Density-matrix conditions for an acyclic C₁₂H₁₄ non-Kekulé diradical in the Hubbard model

The molecule is C₁₂H₁₄, with the SMILES [CH2]C(=C)C(=C)C(=CC=C)C([CH2])=C. Its 12 carbons, numbered in that order, have one π orbital each, and the 11 bonds are 1–2–3, 4–5, 6–7–8–9, 10–11, 2–4, 4–6, 6–10 and 10–12. The Hamiltonian is H = −t Σ hᵢⱼ + U Σ nᵢ↑nᵢ↓, where hᵢⱼ = Σσ (c†ᵢσ cⱼσ + h.c.) hops along a bond. Here t = 1 and U = 4, so energies are in units of t.

We bound E₀, the lowest energy of this finite lattice model with 12 π electrons and any spin, by minimizing ⟨H⟩ under conditions that every two-electron density matrix obeys. The dual solutions are verified in interval arithmetic.

Bounds are rounded outwards (lower ones down, upper ones up, after a tiny safety margin that can shift even round values). Gaps, gains and their percentages come from the printed numbers.

The Hückel levels are ±2.252, ±1.709, ±1.414, ±0.921, ±0.399 and 0 (twice), so 12 free electrons leave an open shell, with two in the two orbitals at 0. The best determinant found, which breaks spin symmetry with |n↑ − n↓| up to 0.89, gives E₀ ≤ −5.073 and a Lanczos vector of spin 0 over 853,776 determinants gives E₀ ≤ −6.133, a correlation energy of 1.060.

Averaged over spin rotations and the four permutations of the atoms that preserve H, the one- and two-electron density matrices have 2967 distinct entries, which fix ⟨H⟩ and are tied by ⟨Σnᵢ⟩ = 12 and ⟨c†c(Σnᵢ − 12)⟩ = 0. Condition D asks for ⟨A†A⟩ ≥ 0 for every combination A of products cc, which gives blocks of 78 singlet and 66 triplet pairs. Alone, it lets all 66 electron pairs take the ground state of two electrons with the one-body terms divided by 11. That energy is at least −0.3665 for a singlet and −0.3602 for a triplet, so E₀ ≥ 66×(−0.3665) = −24.1890. This puts 9.67 electrons in one orbital.

Q does the same for c†c†, and G for c†c less a constant, with 144 charge and 144 spin operators. T1 and T2 ask for ⟨A†A + AA†⟩ ≥ 0 with A made of ccc or of c†cc, in which three-electron terms cancel. Here their terms lie on at most two atoms or on one of the 14 connected triples. Symmetry splits the blocks further.

conditions | largest block | seconds | E₀ ≥ | gap/correlation energy
DQ | 57 | 7.8 | −9.290 | 298%
DG | 102 | 23 | −6.628 | 47%
DQG | 102 | 25 | −6.562 | 40%
DQG + T1 | 114 | 32 | −6.400 | 25%
DQG + T2 terms within a bond | 102 | 26 | −6.562 | 40%
DQG + T2 terms on any two atoms | 286 | 40 | −6.371 | 22%
DQG + T1 + T2 | 352 | 65 | −6.291 | 15%

The optima found violate the missing conditions by these lowest eigenvalues, for A with a unit vector of coefficients over distinct products of spin orbitals.

optimum | Q (singlet, triplet) | G (charge, spin) | T1 (spin ½, 3/2) | T2 (spin ½, 3/2)
D | −4.7, −4.7 | −20, −48 | −3.9, −3.1 | −27, −26
DQ | imposed | −0.89, −0.80 | −0.13, −0.067 | −0.85, −0.76
DG | −0.061, −0.010 | imposed | −0.051, −0.031 | −0.072, −0.033
DQG | imposed | imposed | −0.016, −0.029 | −0.038, −0.034
DQG + T1 | imposed | imposed | imposed | −0.032, −0.025

A most violated T2 operator at the DQG optimum has 25%, 71% and 4% of its weight on one, two and three atoms. Of the 0.271 that T1 and T2 gain together, T1 alone brings 60% and T2 within bonds 0%. Taking one block out of DQG lowers its unrounded bound by 0.401 for G's spin block, 0.161 for G's charge block, 0.062 for D's singlets and 0.062 for Q's singlets, and by under 0.001 for D's triplets or Q's triplets. Some of the uncertified optimal moments compare with the symmetry-averaged trial state's as follows.

moment | DQ | DQG | all five | trial state
⟨n₁↑n₁↓⟩ | 0.034 | 0.054 | 0.056 | 0.057
⟨n₂↑n₂↓⟩ | 0.056 | 0.108 | 0.119 | 0.118
⟨n₄↑n₄↓⟩ | 0.053 | 0.106 | 0.117 | 0.117
⟨n₅↑n₅↓⟩ | 0.046 | 0.063 | 0.067 | 0.071
⟨n₆↑n₆↓⟩ | 0.053 | 0.103 | 0.115 | 0.117
⟨h₁₂⟩ | 1.155 | 0.989 | 0.988 | 0.996
⟨h₂₄⟩ | 0.540 | 0.698 | 0.692 | 0.622
⟨h₄₅⟩ | 1.463 | 1.131 | 1.152 | 1.213
⟨h₄₆⟩ | 0.684 | 0.771 | 0.764 | 0.686
⟨h₆₇⟩ | 1.305 | 1.031 | 1.067 | 1.120
⟨S₁·S₂⟩ | −0.958 | −0.369 | −0.353 | −0.350
⟨S₂·S₄⟩ | −0.210 | −0.169 | −0.148 | −0.122
⟨S₄·S₅⟩ | −1.306 | −0.450 | −0.441 | −0.473
⟨S₄·S₆⟩ | −0.334 | −0.188 | −0.183 | −0.149
natural occupation 5 | 1.784 | 1.470 | 1.450 | 1.512
natural occupation 6 | 1.000 | 1.000 | 0.999 | 1.000
natural occupation 7 | 1.000 | 1.000 | 0.999 | 1.000
natural occupation 8 | 0.216 | 0.529 | 0.551 | 0.488

As U varies, the first three rungs give these lower bounds.

U | best determinant | trial spin | E₀ ≤ | DQ | DG | DQG | last gap/correlation energy
−4 | −29.073 | 0 | −30.133 | −264.001 | −30.687 | −30.562 | 40%
1 | −10.676 | 0 | −10.893 | −11.662 | −10.972 | −10.956 | 29%
2 | −8.214 | 0 | −8.889 | −10.644 | −9.124 | −9.080 | 28%
4 | −5.073 | 0 | −6.133 | −9.290 | −6.628 | −6.562 | 40%
8 | −2.695 | 0 | −3.529 | −7.646 | −4.137 | −4.093 | 68%
16 | −1.368 | 0 | −1.841 | −5.837 | −2.307 | −2.293 | 96%